The mean square radius and mean inverse radius of a donor with a central-cell attraction, for l = 0

One particle moves in the 3D continuum with H = −½∇² + V, where V = −1/r − exp(−3r)/(2r). Its lowest state with angular momentum l = 0 is ψ, with energy E₀. Enclose the mean square radius ⟨r²⟩ and the mean inverse radius ⟨1/r⟩, using trial functions that are exp(−κr) times a polynomial of n terms. Bounds are rounded outwards. Widths are taken from the printed bounds; other table entries, intermediate steps and diagnostics use unrounded values.

The bound τ is rounded up, except where it multiplies another number. The table's energies E are rounded up too.

The exponential is at most 1, so V ≥ −3/(2r), and the second l = 0 level is at least that Coulomb problem's, β = −9/32.

Take the radial trial function φ = (1 − r/50)g, with g = exp(−4r/3). Averages over the density g²r² are [rᵏ exp(−μr)] = (256/27)(k + 2)!/(8/3 + μ)^(k + 3). Hφ = hg, with h = 53/(150r) − 83/90 + 4r/225 + (−1/(2r) + 1/100) exp(−3r). The squared norm is 1 − 9/200 + 27/40000 = 38227/40000, while [(1 − r/50)h] ≈ 106/225 − 0.9292889 + 163/4000 − 3/5000 − 128/867 + 256/122825 − 1.103435×10⁻⁵ ≈ −0.563590 and [h²] ≈ 0.353338. So E ≈ −0.58973, which before rounding leaves the variance σ² ≈ 0.021945. By Temple and Eckart, φ's angle to ψ has tan θ ≤ τ = σ/(β − E) = 0.14814/0.30848 ≈ 0.481.

A small angle alone does not bound an unbounded A. But expanding ⟨ψ|A|φ⟩ about either state shows that their means differ by at most τ(Δ + Δ_ψ), where Δ and Δ_ψ are the standard deviations of A in φ and ψ. For A = r², φ has ⟨A⟩ = 2001645/1223264 ≈ 1.636 and ⟨A²⟩ ≈ 6.6906, so Δ = 2.003. The gap limits ψ's spread: Aψ's excited part has the energy ½⟨A′²⟩, so Δ_ψ² ≤ ⟨A′²⟩/(2(β − E)) = 6.483⟨r²⟩. The unknown X = ⟨r²⟩ then obeys X ≤ 2.598 + 1.223√X, so X ≤ 5.454. From below, A ≥ 0 is enough (Weinhold): ⟨A⟩ ≥ ⟨ψ|A|φ⟩²/1.636 ≥ (1.636 − 0.4802×2.003)²/(1.636(1 + τ²)) ≈ 0.2258.

For A = 1/r, φ has ⟨A⟩ = 155254/114681 ≈ 1.354 and ⟨A²⟩ ≈ 3.6651, so Δ = 1.354. For l = 0, the kinetic energy T obeys T/2 − 3/(2r) ≥ −9/4, so T ≤ 2(H + 9/4), and Hardy's 1/r² ≤ 8T gives Δ_ψ² ≤ 26.56 − ⟨A⟩² ≤ 5.146², with the lower bound found next. So ⟨A⟩ ≤ 1.354 + 0.4802×(1.354 + 5.146) ≈ 4.48. From below, A ≥ 0 is enough (Weinhold): ⟨A⟩ ≥ ⟨ψ|A|φ⟩²/1.354 ≥ (1.354 − 0.4802×1.354)²/(1.354(1 + τ²)) ≈ 0.2972.

Each row takes the round κ with the least τ, in a range set by a numerical estimate of ⟨r⟩, with round coefficients up to n = 2 and Ritz vectors beyond, all evaluated in exact rationals. The times leave out the search:
n | κ | ms | E | σ | τ | ⟨r²⟩ in φ | in ψ | ⟨1/r⟩ in φ | in ψ
1 | 4/3 | 0.4 | −0.592079 | 0.151 | 0.486 | 1.688 | [0.22, 5.61] | 1.333 | [0.28, 4.48]
2 | 4/3 | 0.8 | −0.589729 | 0.148 | 0.481 | 1.636 | [0.22, 5.46] | 1.354 | [0.29, 4.48]
3 | 8/5 | 1 | −0.600406 | 0.0254 | 0.0797 | 2.145 | [1.73, 2.68] | 1.214 | [1.01, 1.72]
4 | no smaller τ found | – | – | – | – | – | – | – | –
6 | 7/4 | 5 | −0.600584 | 0.0111 | 0.0348 | 2.202 | [2.00, 2.44] | 1.210 | [1.12, 1.43]
8 | 7/4 | 7 | −0.600585 | 0.00242 | 0.00760 | 2.203 | [2.160, 2.253] | 1.210 | [1.190, 1.258]
12 | 2 | 16 | −0.600585 | 0.000104 | 0.000325 | 2.2031 | [2.2012, 2.2053] | 1.2101 | [1.2092, 1.2122]

The last intervals are 0.19% and 0.25% of their middles wide. Finite differences (uncertified) give ⟨r²⟩ = 2.203 and ⟨1/r⟩ = 1.210, and the rest of the spectrum from −0.136, so β keeps 69% of the gap. The worked φ's true tan θ is 0.12, against 0.49. For ⟨r²⟩, the true Δ_ψ is 2.81, against the last row's bound of 3.72.